Two-electron density-matrix bounds for CuCl₄²⁻, (9e, 9o)

The model geometry is planar D4h, with these bond lengths in Å: each Cu–Cl 2.26. H is the Coulomb Hamiltonian of 9 electrons in the 9 natural orbitals of a ²Ag CASSCF/def2-SVP solution, with 45 inner orbitals (13 ag, 2 b₁g, 2 b₂g, 4 b₃g, 9 b₁u, 9 b₂u, 6 b₃u) kept full. This finite model is defined by its integrals in double precision, and its lower bounds say nothing about the continuum.

Orbitals (D2h labels; outer means beyond the valence shells):
1 (b₃g), 2 (b₁g), 3 (b₂g), 4 (ag), 5 (ag): Cu 3d
6 (b₃u), 7 (b₁u), 8 (b₂u), 9 (au): outer Cu f

The determinant Φ with occupations |222210000⟩ and unpaired spins up lies at −3476.2824 hartree. E is H's lowest doublet eigenvalue, in millihartree (mEh) from there, and −E will be called the correlation energy. How closely does each positivity condition bound E, and what does it forbid?

Energy bounds are rounded outwards (lower ones down, upper ones up). The gaps and percentages that follow come from the printed numbers, and are rounded down where marked ≥.

⟨H⟩ is linear in the one- and two-electron density matrices (the moments), so its minimum under conditions that every state obeys is a lower bound, here certified in interval arithmetic. The minimizing moments are called the optimum. With annihilators a, occupations n = a†a and their total N, ⟨B†B⟩ ≥ 0 for any linear combination B of monomials aa (D), a†a† (Q) or a†a (G). For aaa (T1) or a†aa (T2), the three-electron terms cancel in ⟨B†B + BB†⟩ ≥ 0. With S_z = S = 1/2, the sum rules are ⟨X(N↑ − 5)⟩ = ⟨X(N↓ − 4)⟩ = ⟨XS₊⟩ = 0 for X = 1 or a†a. They fix 10 ↑↑, 20 ↑↓ and 6 ↓↓ electron pairs, and 6, 20 and 10 hole pairs. The 683 distinct moments fill blocks of these sizes.
operators | Ag | B₁g | B₂g | B₃g | Au | B₁u | B₂u | B₃u
D, Q, ΔS_z = 0 | 11 | 10 | 10 | 10 | 10 | 10 | 10 | 10
D, Q, ΔS_z = ±1 | 1 | 5 | 5 | 5 | 5 | 5 | 5 | 5
G, ΔS_z = 0 | 22 | 20 | 20 | 20 | 20 | 20 | 20 | 20
G, ΔS_z = ±1 | 11 | 10 | 10 | 10 | 10 | 10 | 10 | 10
T1, ΔS_z = ±1/2 | 37 | 41 | 41 | 41 | 41 | 41 | 41 | 41
T1, ΔS_z = ±3/2 | 7 | 11 | 11 | 11 | 11 | 11 | 11 | 11
T2, ΔS_z = ±1/2 | 129 | 132 | 132 | 132 | 132 | 132 | 132 | 132
T2, ΔS_z = ±3/2 | 37 | 41 | 41 | 41 | 41 | 41 | 41 | 41

H couples Φ by V = 294 mEh to a function with occupations |221111100⟩ that lies Δ = 12438 above it, so those two alone reach about Δ/2 − √(V² + Δ²/4) = −6.9. Full CI (1,120 ²Ag functions) gives a state Ψ with the leading weights |222210000⟩ 0.997, |221111100⟩ 0.00049, |212111010⟩ 0.00049, |211210110⟩ 0.00023, |121210101⟩ 0.00022, |112210011⟩ 0.00022 and occupations 1.999, 1.998, 1.998, 1.998, 1.000, 0.002, 0.002, 0.002, 0.001. Ψ proves E ≤ −41.1280 and is numerically exact, so a lower bound's gap to that is its own slack. Among cheaper upper bounds, CISD (94 functions) gives −41.004, CISDT (180 functions) gives −41.004 and CISDTQ (749 functions) gives −41.1278, with excitations counted by orbital occupations.

In the ladder, Pauli caps each spin orbital at one electron. An eigenvalue is the least value of a condition's mean square over B with coefficients of norm 1, and the last column has those below −10⁻⁵ of the next two conditions, at each optimum.
conditions | E ≥ | gap | gap over −E | seconds | eigenvalues
D | −1604 | 1562.872 | 3800% | 0.2 | Q −1.8, G −6.8
D+Pauli | −1497 | 1455.872 | 3540% | 0.2 | Q −1.0, G −4.4
DQ | −279 | 237.872 | 578% | 0.2 | G −0.16, T1 −0.019
DG | −48.69 | 7.562 | 18% | 0.3 | Q −0.090, T1 −0.090
DQG | −45.59 | 4.462 | 11% | 0.4 | T1 −0.00045, T2 −0.00058
DQG+T1 | −43.24 | 2.112 | 5.1% | 0.8 | T2 −0.00046
DQG+T2 | −41.1327 | 0.0047 | 0.011% | 6.9 | –
DQG+T1+T2 | −41.1327 | 0.0047 | 0.011% | 9.4 | –

D alone lets orbital 1 [Cu 3d] hold 2.78 electrons, and Pauli closes 6.8% of the D gap.

The D+Pauli optimum violates Q, for example on orbital 4 [Cu 3d]. For B = a†₄↑a†₄↓, B†B = (1−n₄↑)(1−n₄↓) = 1 − n₄↑ − n₄↓ + n₄↑n₄↓ has the rounded mean 0.000 in Ψ, but −0.976 in that optimum. In all, Q closes 84% of the D+Pauli gap. Imposing this inequality alone gives E ≥ −1445, or 4.3% of the gain from Q.

The DQ optimum violates G, for example on orbital 5 [Cu 3d]. For B = a†₅↑a₅↓, B†B = (1−n₅↑)n₅↓ = n₅↓ − n₅↑n₅↓ has the rounded mean 0.000 in Ψ, but −0.006 in that optimum. In all, G closes 98% of the DQ gap. Imposing this inequality alone gains next to nothing.

The DG optimum violates Q, for example on orbitals 1, 5 [Cu 3d]. For B = a†₁↓a†₅↓, B†B = (1−n₁↓)(1−n₅↓) = 1 − n₁↓ − n₅↓ + n₁↓n₅↓ has the rounded mean 0.000 in Ψ, but −0.071 in that optimum. In all, Q closes 41% of the DG gap. Imposing this inequality alone gives E ≥ −47.11, or 51% of the gain from Q. All of Q on these 2 orbitals gives E ≥ −47.10, or 51% of that gain.

The DQG optimum violates T1, for example on orbitals 2, 4, 5 [Cu 3d] and 8 [outer Cu f]. Take B₁ = a₈↓a₄↓a₂↓ and B₂ = a₈↓a₅↓a₂↓ (braces are anticommutators).
rounded mean of | Ψ | DQG
{B₁†, B₁} = n₂↓n₄↓n₈↓ + (1−n₂↓)(1−n₄↓)(1−n₈↓) = 1 − n₂↓ − n₄↓ − n₈↓ + n₂↓n₄↓ + n₂↓n₈↓ + n₄↓n₈↓ | 0.00008 | 0.00001
{B₂†, B₂} = n₂↓n₅↓n₈↓ + (1−n₂↓)(1−n₅↓)(1−n₈↓) | 0.00025 | −0.00002
{B₁†, B₂} = [n₂↓n₈↓ − (1−n₂↓)(1−n₈↓)]a†₄↓a₅↓ = −(1 − n₂↓ − n₈↓)a†₄↓a₅↓ | 0.00000 | 0.00034
The last column's −0.00002 for B₂ is already impossible, and the cross term makes it worse. For B = B₁ − B₂, ⟨B†B + BB†⟩ = 0.00001 − 0.00002 − 2×0.00034 = −0.00069, against 0.00033 in Ψ. In all, T1 closes 53% of the DQG gap. Imposing this 2×2 block alone gains next to nothing. All of T1 on these 4 orbitals gains next to nothing.

The DQG optimum violates T2, for example on orbitals 2, 4, 5 [Cu 3d] and 6, 8 [outer Cu f]. Take B₁ = a†₆↑a₈↓a₅↓ and B₂ = a†₄↑a₅↓a₂↓.
rounded mean of | Ψ | DQG
{B₁†, B₁} = n₅↓(1−n₆↑)n₈↓ + (1−n₅↓)n₆↑(1−n₈↓) = n₆↑ − n₅↓n₆↑ + n₅↓n₈↓ − n₆↑n₈↓ | 0.00074 | 0.00117
{B₂†, B₂} = n₂↓(1−n₄↑)n₅↓ + (1−n₂↓)n₄↑(1−n₅↓) | 0.00068 | 0.00001
{B₁†, B₂} = −[n₅↓ + (1−n₅↓)]a†₄↑a†₈↓a₆↑a₂↓ = −a†₄↑a†₈↓a₆↑a₂↓ | −0.00054 | −0.00060
In the last column the cross term's size exceeds the Cauchy–Schwarz limit √(0.00117×0.00001) = 0.00011. For B = B₁ + 2B₂, ⟨B†B + BB†⟩ = 0.00117 + 4×0.00001 − 4×0.00060 = −0.00119, against 0.00130 in Ψ. In all, T2 closes 99.9% of the DQG gap. Imposing this 2×2 block alone gains next to nothing. All of T2 on these 5 orbitals gives E ≥ −45.51, or 1.8% of the gain from T2.

The DQG+T1 optimum violates T2, for example on orbitals 2, 3, 5 [Cu 3d] and 7, 8 [outer Cu f]. Take B₁ = a†₈↑a₈↓a₅↓, B₂ = a†₇↑a₇↓a₅↓, B₃ = a†₂↑a₅↓a₂↓ and B₄ = a†₃↑a₅↓a₃↓.
rounded mean of | Ψ | DQG+T1
{B₁†, B₁} = n₅↓(1−n₈↑)n₈↓ + (1−n₅↓)n₈↑(1−n₈↓) = n₈↑ − n₅↓n₈↑ + n₅↓n₈↓ − n₈↑n₈↓ | 0.000583 | 0.000454
{B₂†, B₂} = n₅↓(1−n₇↑)n₇↓ + (1−n₅↓)n₇↑(1−n₇↓) | 0.000583 | 0.000454
{B₃†, B₃} = (1−n₂↑)n₂↓n₅↓ + n₂↑(1−n₂↓)(1−n₅↓) | 0.000610 | 0.000410
{B₄†, B₄} = (1−n₃↑)n₃↓n₅↓ + n₃↑(1−n₃↓)(1−n₅↓) | 0.000610 | 0.000410
{B₁†, B₂} = [n₅↓ + (1−n₅↓)]a†₇↑a†₈↓a₈↑a₇↓ = a†₇↑a†₈↓a₈↑a₇↓ | −0.000032 | −0.000012
{B₁†, B₃} = −[n₅↓ + (1−n₅↓)]a†₂↑a†₈↓a₈↑a₂↓ = −a†₂↑a†₈↓a₈↑a₂↓ | 0.000438 | 0.000401
{B₁†, B₄} = −[n₅↓ + (1−n₅↓)]a†₃↑a†₈↓a₈↑a₃↓ = −a†₃↑a†₈↓a₈↑a₃↓ | −0.000024 | −0.000064
{B₂†, B₃} = −[n₅↓ + (1−n₅↓)]a†₂↑a†₇↓a₇↑a₂↓ = −a†₂↑a†₇↓a₇↑a₂↓ | −0.000024 | −0.000064
{B₂†, B₄} = −[n₅↓ + (1−n₅↓)]a†₃↑a†₇↓a₇↑a₃↓ = −a†₃↑a†₇↓a₇↑a₃↓ | 0.000438 | 0.000401
{B₃†, B₄} = [n₅↓ + (1−n₅↓)]a†₂↓a†₃↑a₃↓a₂↑ = a†₂↓a†₃↑a₃↓a₂↑ | −0.000060 | −0.000032
For B = B₁ − B₂ − B₃ + B₄, the last column gives ⟨B†B + BB†⟩ = 0.000454 + 0.000454 + 0.000410 + 0.000410 + 2×0.000012 − 2×0.000401 − 2×0.000064 − 2×0.000064 − 2×0.000401 + 2×0.000032 = −0.000044, against 0.000722 in Ψ. In all, T2 closes 99.8% of the DQG+T1 gap. Imposing this 4×4 block alone gains next to nothing. All of T2 on these 5 orbitals gains next to nothing.

The optima's moments, here and above, are uncertified. In this selection, n with no arrow counts both spins.
rounded mean of | Ψ | DQG+T1+T2 | DQG+T1 | DQG | DQ
n₁ | 1.999 | 1.999 | 1.998 | 1.998 | 1.987
n₂, n₃ | 1.998 | 1.998 | 1.998 | 1.998 | 1.989
n₄ | 1.998 | 1.998 | 1.997 | 1.997 | 1.989
n₅ | 1.000 | 1.000 | 1.002 | 1.002 | 1.004
n₆ | 0.002 | 0.002 | 0.002 | 0.002 | 0.010
n₇, n₈ | 0.002 | 0.002 | 0.002 | 0.002 | 0.011
n₉ | 0.001 | 0.001 | 0.001 | 0.002 | 0.011
a†₆↑a†₆↓a₄↓a₄↑ | −0.013 | −0.013 | −0.016 | −0.016 | −0.074
a†₈↑a†₈↓a₂↓a₂↑ | −0.011 | −0.011 | −0.014 | −0.014 | −0.071
a†₇↑a†₇↓a₄↓a₄↑ | −0.009 | −0.009 | −0.011 | −0.013 | −0.042

So −41.1327 ≤ E ≤ −41.1280. CISD provably holds at least 41.004/45.59 ≥ 89.9% of the correlation energy by DQG, and 41.004/41.1327 ≥ 99.6% by DQG+T1+T2.